Bounds on ground-state correlations in the spinless t–V model on a chain with triangles and five sites per cell at n = 1/2

Spinless fermions move on an infinite one-dimensional lattice with sites A, B, C, D and E in each cell. Each cell's bonds, with the far end's cell offset in brackets, are of four types:
  α: A–C, C–E
  β: A–D, D–E
  γ: A–E
  δ: B–D, B–D(1)
Coordination numbers are 3 for A and E, 2 for B and C, and 4 for D.

  H = Σ_bonds [−t T_ij + V q_i q_j],

with T_ij = c†_i c_j + h.c. and q_i = n_i − ½. Here t = 1 and V = 0.5. There are n = 1/2 fermions per site, or 5/2 per cell, and e is the ground-state energy per site. What can be proved about ⟨q(A0) q(C0)⟩ and ⟨T(A0,C0)⟩ and about other local means, in any ground state averaged over the translations and point symmetries of H? Sites are named by position, so B1 is site B of cell 1.

Bounds and proved ranges are rounded outwards (lower ends down, upper ends up), and a tiny safety margin can shift even round values. Percentages and ratios come from the printed numbers.

The state's expectation values (moments) have the given density, and obey four more kinds of constraint. Minimizing and maximizing a mean over all symmetric moments that do so is a semidefinite program, whose dual certifies the range.

Positivity: ⟨O†O⟩ ≥ 0 for every O on one bond, and for all linear combinations of the following. Operators are taken from windows: those of radius 0 to 6, counted in bonds, around the sites B0 D0 hold 2, 6, 11, 16, 21, 26 and 31 sites. The largest supplies c_i. That of radius 3 supplies n_i; c†_i c_j; c_i c_j; q_i c_j. Here a pair i, j is a bond. Adjoints are included. Positivity is also imposed for all O on the sites B0 A1 B1 C1 D1 E1. These involve 679 moments and give e ≥ −0.72503.

Energy: a ground state lies below every trial state. Uncorrelated sites, filled at random, have energy 0. A Hartree–Fock state with about equal densities on equivalent sites gives e ≤ −0.72237. Matrix-product states of bond dimension 16, 40 and 100 give e ≤ −0.72322, −0.72354 and −0.72357. So the moments' energy is held below −0.72357.

Stationarity: ⟨[H, O]⟩ = 0 for every number-conserving O. A search among O of low degree gave 39 independent equations with no new moments, raising the bound to −0.72482. Of six simple examples, the three most violated without stationarity follow.
O = c†_i c_j − h.c., with i = C0, j = A0, gives after merging equivalent terms
  −2⟨q(A0)⟩ + 2⟨q(C0)⟩ + ⟨T(A0,C0)⟩ − ⟨T(A0,E0)⟩ + ⟨T(C0,D0)⟩ − 0.5⟨q(D0) T(A0,C0)⟩ = 0.
From the best trial state's unrounded means these terms are about 0.3382, 0.1855, 0.4843, −0.6618, −0.3035 and −0.0427, which cancel to four decimals. Without stationarity, the moments found at the lowest and highest ⟨q(A0) q(C0)⟩ make it 0.15 and −0.14.
O = q_k c†_i c_j − h.c., with i = C0, j = A0, k = E0, gives after merging equivalent terms
  2⟨q(A0) q(C0)⟩ − 2⟨q(A0) q(E0)⟩ + ⟨q(A0) T(C0,D0)⟩ + ⟨q(A0) T(C0,E0)⟩ − ⟨q(C0) T(A0,E0)⟩ − 0.5⟨q(A0) q(D0) T(C0,E0)⟩ + ⟨T(A0,C0) T(D0,E0)⟩ = 0.
From the best trial state's unrounded means these terms are about −0.15, 0.16, −0.04, −0.24, 0.06, 0.02 and 0.19, which cancel to two decimals. Without stationarity, the moments found at the lowest and highest ⟨q(A0) q(C0)⟩ make it −0.07 and 0.07.
O = c†_i c_j − h.c., with i = D0, j = A0, gives after merging equivalent terms
  −2⟨q(A0)⟩ + 2⟨q(D0)⟩ − 2⟨T(A0,B0)⟩ + ⟨T(A0,D0)⟩ − ⟨T(A0,E0)⟩ + ⟨T(C0,D0)⟩ + ⟨q(B0) T(A0,D0)⟩ − 0.5⟨q(C0) T(A0,D0)⟩ = 0.
From the best trial state's unrounded means these terms are about 0.3382, 0.0952, 0.1197, 0.3777, −0.6618, −0.3035, 0.0912 and −0.0567, which cancel to four decimals. Without stationarity, the moments found at the lowest and highest ⟨q(A0) q(C0)⟩ make it 0.07 and −0.06.

Stability: the state is a ground state of H − μN for some chemical potential μ, so ⟨O†[H − μN, O]⟩ ≥ 0. This is imposed for linear combinations of one-site operators from the window of radius 3. Since μ is unknown, they have to conserve N. For Hermitian O it is the sum rule ⟨[O, [H, O]]⟩ ≥ 0:
  O = q(A0) gives ⟨T(A0,C0)⟩ + ⟨T(A0,D0)⟩ + ⟨T(A0,E0)⟩ ≥ 0.

The table has the proved ranges as constraints are added, and then as some are weakened again.
constraints | ⟨q(A0) q(C0)⟩ | ⟨T(A0,C0)⟩ | seconds
single bonds and energy | −0.2500 to 0.2500 | −1.0000 to 1.0000 | <0.1
positivity and energy | −0.0888 to −0.0643 | 0.4459 to 0.5233 | 3
+ stationarity | −0.0813 to −0.0742 | 0.4754 to 0.5055 | 3
+ stability | −0.0813 to −0.0742 | 0.4754 to 0.5055 | 3
no energy ceiling | −0.1612 to 0.2500 | −0.0001 to 0.6058 | 2
no energy ceiling and no stability | −0.1612 to 0.2500 | −0.5907 to 0.6058 | 2
For ⟨q(A0) q(C0)⟩, stationarity narrows the range by 71%. With no ceiling it is 58 times as wide. For ⟨T(A0,C0)⟩, stationarity narrows the range by 61%. With no ceiling it is 20 times as wide, and there stability cuts 49% of the range.

With all constraints, the proved ranges are these, beside uncertified values.
mean | bonds apart | proved range | best trial state | mean field
⟨q(D0)⟩ | 0 | 0.041 to 0.057 | 0.048 | 0.048
⟨q(A0)⟩ | 0 | −0.174 to −0.158 | −0.169 | −0.169
⟨q(B0)⟩ | 0 | 0.187 to 0.212 | 0.198 | 0.198
⟨q(C0)⟩ | 0 | 0.071 to 0.100 | 0.093 | 0.092
⟨T(A0,C0)⟩ | 1 | 0.4754 to 0.5055 | 0.4843 | 0.4854
⟨T(A0,E0)⟩ | 1 | 0.624 to 0.668 | 0.662 | 0.662
⟨T(A0,D0)⟩ | 1 | 0.368 to 0.385 | 0.378 | 0.378
⟨T(B0,D0)⟩ | 1 | 0.487 to 0.512 | 0.504 | 0.505
⟨T(B0,B1)⟩ | 2 | −0.296 to −0.249 | −0.275 | −0.276
⟨T(A0,B0)⟩ | 2 | −0.066 to −0.048 | −0.060 | −0.060
⟨q(A0) q(C0)⟩ | 1 | −0.0813 to −0.0742 | −0.0759 | −0.0744
⟨q(A0) q(D0)⟩ | 1 | −0.0523 to −0.0450 | −0.0474 | −0.0438
⟨q(B0) q(D0)⟩ | 1 | −0.075 to −0.054 | −0.061 | −0.054
⟨q(A0) q(E0)⟩ | 1 | −0.084 to −0.071 | −0.081 | −0.081
⟨q(B0) q(B1)⟩ | 2 | −0.021 to 0.077 | 0.022 | 0.020
⟨q(C0) q(D0)⟩ | 2 | −0.028 to −0.005 | −0.014 | −0.019

The ranges prove, for instance, ⟨q(D0)⟩ > ⟨q(A0)⟩, ⟨q(B0)⟩ > ⟨q(D0)⟩, ⟨q(B0)⟩ > ⟨q(A0)⟩ and ⟨q(B0)⟩ > ⟨q(C0)⟩. They exclude the mean-field value of ⟨q(A0) q(D0)⟩. The energy itself is known to 0.17% of the 0.72357 gained over the uncorrelated sites: −0.72482 ≤ e ≤ −0.72357.